Temple and Lehmann bounds for a power plus a logarithm in the d wave

In the continuum in three dimensions, H = −∇² + V(r) (ħ = 1, mass ½), with V(r) = r + ln r. Bound the lowest level E with ℓ = 2, using N-term polynomials in r times r³ e^(−1.25r) or in r² times r³ e^(−0.25r²) as reduced radial functions. Errors are relative to the kinetic energy.

Bounds are rounded outwards (lower ones down, upper ones up), and Temple's parameter ρ is rounded down. Errors and the gap come from the printed numbers.

Temple's bound, E ≥ ⟨H⟩ − σ²/(ρ − ⟨H⟩) with σ² = ⟨H²⟩ − ⟨H⟩², follows from (H − E)(H − ρ) ≥ 0. It needs a ρ above ⟨H⟩ and no higher than the rest of this sector's spectrum. Interval arithmetic shows V + 6/r² ≥ 10.6183 + 0.16253664/sinh²(0.19r) − 8.664 sech²(0.19r). That Pöschl–Teller potential, a constant plus α²s(s − 1)/sinh²(αr) − α²b(b + 1) sech²(αr) with α = 0.19, s = 2.68 and b = 15, adds −α²(b − s − 2n)² to that constant for n nodes. It therefore has its second level at 10.6183 − (0.19·10.32)² ≈ 6.774, so take ρ = 6.77. For reference, node counting gives 5.1874327 < E < 5.1874328, with a kinetic energy near 1.77. The tables give the N-term Ritz upper bound, that state's variance and Temple bound, and Lehmann's lower bound. Brackets give errors from the middle of the node count's interval.

For u = r³ e^(−1.25r), Hu/u = 7.5/r − 1.5625 + r + ln r. ⟨1/r⟩ = 5/12 ≈ 0.4166667, ⟨r⟩ = 2.8 and ⟨ln r⟩ ≈ 0.9564936, so ⟨H⟩ ≈ 5.31899. The square is 56.25/r² − 23.4375/r + 17.44140625 − 3.125r + r² + ln²(r) + 15 ln(r)/r − 3.125 ln r + 2r ln r, so ⟨H²⟩ ≈ 11.71875 − 9.76563 + 17.44141 − 8.75000 + 8.96000 + 1.06843 + 4.93642 − 2.98904 + 6.15636 ≈ 28.7767 and σ² ≈ 0.4850. Temple subtracts 0.4850/1.451 ≈ 0.3343.
With u normalized and ru added, the matrices of 1, H and H² are S ≈ [[1, 2.8], [2.8, 8.96]], H ≈ [[5.31899, 15.1632], [15.1632, 51.2262]] and G ≈ [[28.7767, 83.3713], [83.3713, 300.89]]. From the unrounded entries, Ritz's equation is λ² − 12.4737λ + 37.9908 ≈ 0. Lehmann's bound, the best Temple bound in the span, is the root below ρ of det(G − ρH − λ(H − ρS)), here λ² − 16.3760λ + 56.9861 ≈ 0.
N | Ritz | its σ² | its Temple bound | Lehmann
1 | 5.32 (7.5%) | 0.485 | 4.98 (12%) | 4.98 (12%)
2 | 5.285 (5.5%) | 0.593 | 4.88 (17%) | 5.01 (10%)
3 | 5.223 (2.0%) | 0.173 | 5.111 (4.3%) | 5.168 (1.1%)
4 | 5.1909 (0.20%) | 0.0315 | 5.170 (0.98%) | 5.1790 (0.48%)
6 | 5.188675 (0.070%) | 0.01404 | 5.1797 (0.44%) | 5.1857 (0.098%)
8 | 5.187478 (0.0026%) | 0.00127 | 5.18667 (0.043%) | 5.18708 (0.020%)
At N = 8 (0.1 s), the Ritz state's innermost 1% of probability carries 79% of σ², and its outermost 1% carries 5%.

For u = r³ e^(−0.25r²), Hu/u = 3.5 + r − 0.25r² + ln r. ⟨r⟩ = 3.2√2/√π ≈ 2.5532306, ⟨r²⟩ = 7 and ⟨ln r⟩ ≈ 0.89815191, so ⟨H⟩ ≈ 5.2013825. The square is 12.25 + 7r − 0.75r² − 0.5r³ + 0.0625r⁴ + ln²(r) + 7 ln r + 2r ln r − 0.5r² ln r, so ⟨H²⟩ ≈ 12.250000 + 17.872614 − 5.250000 − 10.212922 + 3.937500 + 0.889266 + 6.287063 + 4.976923 − 3.643532 ≈ 27.106912 and σ² ≈ 0.052532. Temple subtracts 0.052532/1.5686 ≈ 0.03349.
Adding r²u gives S ≈ [[1, 7], [7, 63]], H ≈ [[5.20138, 36.4629], [36.4629, 352.092]] and G ≈ [[27.1069, 190.431], [190.431, 2004.94]]. From the unrounded entries, Ritz's equation is λ² − 12.09274λ + 35.84440 ≈ 0. Lehmann's is λ² − 13.3916λ + 42.5002 ≈ 0.
N | Ritz | its σ² | its Temple bound | Lehmann
1 | 5.2014 (0.79%) | 0.0525 | 5.167 (1.2%) | 5.167 (1.2%)
2 | 5.2013 (0.78%) | 0.0522 | 5.168 (1.1%) | 5.168 (1.1%)
3 | 5.1889 (0.083%) | 0.0104 | 5.1823 (0.29%) | 5.1841 (0.19%)
4 | 5.18825 (0.046%) | 0.00678 | 5.1839 (0.20%) | 5.1843 (0.18%)
6 | 5.187563 (0.0074%) | 0.00170 | 5.18648 (0.054%) | 5.18655 (0.050%)
8 | 5.187467 (0.0019%) | 0.000615 | 5.18707 (0.020%) | 5.18709 (0.019%)
At N = 8 (0.9 s), the Ritz state's innermost 1% of probability carries 55% of σ², and its outermost 1% carries 9%. The node count's ρ = 6.81 would take Lehmann's bound to 5.18715 (0.016%).

With ρ = 6.77, the tables give at best 5.18709 ≤ E ≤ 5.187467, a gap of 0.021%.